XY star of six spins with a uniform cavity mode

With Pauli matrices X, Y, Z, and no cut-off on the quanta, whose energy is the unit,
H = h + a†a + gV(a + a†), g = 0.2,
h = 0.25(X₁ + X₂ + X₃ + X₄ + X₅ + X₆) − 0.25(X₁X₂ + Y₁Y₂ + X₁X₃ + Y₁Y₃ + X₁X₄ + Y₁Y₄ + X₁X₅ + Y₁Y₅ + X₁X₆ + Y₁Y₆),
V = Z₁ + Z₂ + Z₃ + Z₄ + Z₅ + Z₆.
Enclose the lowest energy E.

Bounds are rounded outwards (lower ones down, upper ones up). Gaps come from the printed numbers.

h has the lowest level −2.8597. With |A|² = A†A, dropping |a + gV|² leaves h − 0.04V² ≥ −3.058, where
V² = 6 + 2(Z₁Z₂ + Z₁Z₃ + Z₁Z₄ + Z₁Z₅ + Z₁Z₆ + Z₂Z₃ + Z₂Z₄ + Z₂Z₅ + Z₂Z₆ + Z₃Z₄ + Z₃Z₅ + Z₃Z₆ + Z₄Z₅ + Z₄Z₆ + Z₅Z₆).
The bound ignores the commutators
C = [h, V] = −0.5i(Y₁ + Y₂ + Y₃ + Y₄ + Y₅ + Y₆),
D = [V, C] = −X₁ − X₂ − X₃ − X₄ − X₅ − X₆,
C†C = 1.5 + 0.5(Y₁Y₂ + Y₁Y₃ + Y₁Y₄ + Y₁Y₅ + Y₁Y₆ + Y₂Y₃ + Y₂Y₄ + Y₂Y₅ + Y₂Y₆ + Y₃Y₄ + Y₃Y₅ + Y₃Y₆ + Y₄Y₅ + Y₄Y₆ + Y₅Y₆).

Eigenstates have ⟨[H, Va]⟩ = ⟨(C − V)a − gV²⟩ = 0. Adding cg times this and its adjoint turns the square into |a + g(1 − c)V − gcC|², and leaves h − g²[(1 + c²)V² − c(1 − c)D + c²C†C]. Its lowest level, a lower bound on E for any c, is at least −3.040 at c = 0.1, −3.035 at 0.15, −3.033 at 0.2, −3.034 at 0.25 and −3.038 at 0.3 (near the best of eleven values tried, 10 ms in all). For c = 0.2 the operator is
h − 0.0416V² + 0.0064D − 0.0016C†C = −0.252 + 0.2436(X₁ + X₂ + X₃ + X₄ + X₅ + X₆) − 0.25(X₁X₂ + X₁X₃ + X₁X₄ + X₁X₅ + X₁X₆) − 0.2508(Y₁Y₂ + Y₁Y₃ + Y₁Y₄ + Y₁Y₅ + Y₁Y₆) − 0.0832(Z₁Z₂ + Z₁Z₃ + Z₁Z₄ + Z₁Z₅ + Z₁Z₆ + Z₂Z₃ + Z₂Z₄ + Z₂Z₅ + Z₂Z₆ + Z₃Z₄ + Z₃Z₅ + Z₃Z₆ + Z₄Z₅ + Z₄Z₆ + Z₅Z₆) − 0.0008(Y₂Y₃ + Y₂Y₄ + Y₂Y₅ + Y₂Y₆ + Y₃Y₄ + Y₃Y₅ + Y₃Y₆ + Y₄Y₅ + Y₄Y₆ + Y₅Y₆).

The adiabatic bound works with the coordinate q = (a + a†)/2 instead. The zero-point energy of an oscillator of frequency κ gives a†a ≥ (1 − κ²)q² − (1 − κ)/2, and what is left can be minimized at each q. The lowest level of h + 0.4qV is concave in q, so it lies above its chords, and its slope is at most 2.4 in size. At q = 0, ±0.2, …, ±1.4 it is at least −2.86, −2.893, −2.991, −3.146, −3.351, −3.598, −3.88, −4.194. With κ = 0.5 the worst piece is −2.531 − 1.025q + 0.75q² − 0.25, at q ≈ 0.683, so E ≥ −3.132. A finer and wider grid gives −3.126 at κ = 0.5, and a coherent state at q = 0 gives E ≤ −2.859.

Ritz gives −2.953 with 1 quantum, −2.9749 with 2 and −2.98111 with 4. From below, E ≥ x if every 64×64 pivot Fₙ = h + n − x − (n + 1)g²VFₙ₊₁⁻¹V is positive, where a completed square shows Fₙ ≥ n/2 for large n. With that and Ritz at 17 quanta, E is in [−2.9813446, −2.9813445] (70 ms). Relative to the shift from h's level (≈ 0.122) the gaps are 63% (square), 42% (commutator) and 119% (adiabatic).

uncertified means | h | V² | D | C†C
lowest level at c = 0 | −2.80 | 6.55 | 5.90 | 1.42
at c = 0.2 | −2.79 | 6.74 | 5.89 | 1.38
Ritz state, with ⟨a†a⟩ ≈ 0.13 | −2.76 | 6.18 | 5.70 | 1.99

As g varies, with the lower bounds on the left:
g | square | commutator (c) | adiabatic (κ) | E | coherent state
0.05 | −2.870 | −2.868 (0.25) | −2.875 (0.97) | [−2.866, −2.865] | −2.859
0.1 | −2.901 | −2.894 (0.25) | −2.920 (0.88) | [−2.884, −2.883] | −2.859
0.15 | −2.959 | −2.943 (0.25) | −2.992 (0.75) | [−2.918, −2.917] | −2.859
0.2 | −3.058 | −3.033 (0.2) | −3.126 (0.5) | [−2.982, −2.981] | −2.859
0.3 | −3.724 | −3.713 (0.05) | −4.042 (0.1) | [−3.626, −3.625] | −3.564
0.4 | −5.929 | −5.927 (0.02) | −6.379 (0.05) | [−5.899, −5.898] | −5.888